Exactly solvable pieces for the spin-1/2 Heisenberg model on a modulated square lattice, J = (2/3, −1, 1/2, 1)

Spins 1/2 sit on an infinite square lattice with a periodic pattern of couplings. Its 2D cell has seven sites (A1, A2, B1, B2, C1, C2, D), and B2(1,0) is B2 shifted by (1,0) cells. Each cell's 14 bonds form four symmetry classes:
class 1, J₁ = 2/3: A1–B2, A1–B2(1,0), A2–B1, A2–B1(1,0) (making chains)
class 2, J₂ = −1: A1–C1, A1–C1(1,0), A2–C2, A2–C2(−1,0) (making chains)
class 3, J₃ = 1/2: C1–C2, C1–C2(−1,0) (making chains)
class 4, J₄ = 1: B1–D, B1–D(−1,0), B2–D(0,−1), B2–D(1,−1) (making one-dimensional strands)
H = Σ J Sᵢ·Sⱼ counts each bond once, with ħ = 1. Bound the ground-state energy per site, e.

Decimal bounds are rounded outwards (lower ones down, upper ones up). Gaps and percentages come from the printed numbers.

Let cₖ be the mean of ⟨S·S⟩ over class k. The classes have 4/7, 4/7, 2/7 and 4/7 bonds per site, so e = (8/21)c₁ − (4/7)c₂ + (1/7)c₃ + (4/7)c₄. An operator inequality on a small piece, averaged over its symmetry copies, constrains c₁, c₂, c₃ and c₄ in any state. Minimizing e under such constraints gives a lower bound. A piece's sites are numbered as listed, and a sum of spins shares its letter with its quantum number.

Single bonds allow −3/4 ≤ c₁, c₂, c₃, c₄ ≤ 1/4, so e ≥ −27/28, with the optimum c = (−3/4, 1/4, −3/4, −3/4).

Stars.
(a) On the two-arm star {C1, C2, C2(−1,0)}, K = S₂+S₃ and T = S₁+K give S₁·K = (1/2)T(T+1) − (1/2)K(K+1) − 3/8, with minimum −1 at (K, T) = (1, 1/2) (next 0 at (0, 1/2), then 1/2 at (1, 3/2)). Its two bonds of class 3 give 2c₃ ≥ −1, which the last optimum's −3/2 violates.
(b) On the four-arm star {D, B1, B1(1,0), B2(0,1), B2(−1,1)}, K = S₂+S₃+S₄+S₅ and T = S₁+K give S₁·K = (1/2)T(T+1) − (1/2)K(K+1) − 3/8, with minimum −3/2 at (K, T) = (2, 3/2) (next −1 at (1, 1/2), then 0 at (0, 1/2)). Its four bonds of class 4 give 4c₄ ≥ −3/2, which the last optimum's −3 violates.
(c) The four-arm star {B1, A2, D, A2(−1,0), D(−1,0)} has the levels of (b). Its bonds 1–2, 1–4 (class 1) and 1–3, 1–5 (class 4) give 2c₁ + 2c₄ ≥ −3/2, which the last optimum's −3 violates.
By c₂ ≤ 1/4, (a), (b) and (c), e = (4/7)(−c₂) + (1/14)(2c₃) + (1/21)(4c₄) + (4/21)(2c₁ + 2c₄) ≥ −1/7 − 1/14 − 1/14 − 2/7 = −4/7, now at c = (−3/8, 1/4, −1/2, −3/8).

Complete multipartite pieces.
(d) On the square {A1, D(1,−1), B2, B2(1,0)} (opposite corners first), K = S₁+S₂, L = S₃+S₄ and T = K+L give K·L = (1/2)T(T+1) − (1/2)L(L+1) − (1/2)K(K+1), with minimum −2 at (K, L, T) = (1, 1, 0) (next −1 at (1, 1, 1)). Its bonds 1–3, 1–4 (class 1) and 2–3, 2–4 (class 4) give 2c₁ + 2c₄ ≥ −2, which the last optimum's −3/2 satisfies.
They gain nothing, as c = (−3/8, 1/4, −1/2, −3/8) still satisfies all 4 inequalities kept for these pieces. The others aren't listed here.

Trial states give upper bounds.
Put A2, B2, C2 and D down and A1, B1 and C1 up, reversing with each step along the second axis. Then 4 of 4, 0 of 4, 2 of 2 and 4 of 4 bonds are antiparallel, so c = (−1/4, 1/4, −1/4, −1/4) and e ≤ −5/12 < −0.4166.
On each antiparallel bond, with i up and j down, now apply exp(−2iθ SˣᵢSʸⱼ), and write s = sin θ, u = cos θ. These gates commute, and a partner of spin S shortens a site's mean spin by u^(2S). Summing 2S over a site's partners gives m = 2 (A1, A2, C1, C2) and 4 (B1, B2, D). With g = uᵐ⁻¹, a gated bond's ⟨S·S⟩ is multiplied by gᵢgⱼ + s(gᵢ + gⱼ), and any other's by u^(2S) for each partner that its ends don't share:
  c₁ = −(1/4)u⁴ − (1/4)su − (1/4)su³
  c₂ = (1/4)u⁴
  c₃ = −(1/4)u² − (1/2)su
  c₄ = −(1/4)u⁶ − (1/2)su³
At s = 0.25, c ≈ (−0.3370, 0.2197, −0.3554, −0.3195) and e ≤ −0.4872.

Each row keeps the pieces above it, except in the last column. Gaps run from the exact fractions above to the −0.4872 of the gated state, relative to its magnitude.
pieces added | inequalities kept for these pieces (the strongest for each left side) | e ≥ | gap | e ≥ from these and single bonds
single bonds | 8 | −0.9643 | 98% | −0.9643
stars | 13 | −0.5715 | 17% | −0.5715
complete multipartite pieces | 4 | −0.5715 | 17% | −0.7262
The last column also rests on:
  4c₄ ≥ −2, from equal weights on the square {B1, B2(−1,1), D, D(−1,0)} (opposite corners first)
  for complete multipartite pieces, e = (4/7)(−c₂) + (1/7)c₃ + (4/21)(2c₁ + 2c₄) + (1/21)(4c₄) ≥ −1/7 − 3/28 − 8/21 − 2/21 = −61/84
Of the inequalities kept in all rows together, twelve aren't printed above, as no bound in the table needs them.

So −0.5715 ≤ e ≤ −0.4872. The gated state leaves slack 0.0303 in c₂ ≤ 1/4, 0.2892 in (a), 0.2220 in (b) and 0.1870 in (c). Multiplied by 4/7, 1/14, 1/21 and 4/21, that is 21%, 25%, 13% and 42% of the gap of 0.0843 (101% in all, owing to rounding). With e ≤ −0.4872, single bonds and the lettered inequalities force c₁ ≤ −0.153; c₂ ≥ 0.102; −0.500 ≤ c₃ ≤ 0.090; −0.375 ≤ c₄ ≤ 0.023.

Varying J₁ alone also uses:
  2c₁ + c₄ ≥ −5/4, from equal weights on the three-arm star {B1, A2, D, A2(−1,0)}
The bound is then a broken line:
J₁ | optimal c | e ≥
0 to 1 | (−3/8, 1/4, −1/2, −3/8) | −3/7 − (3/14)J₁
1 to 2 | (−1/2, 1/4, −1/2, −1/4) | −5/14 − (2/7)J₁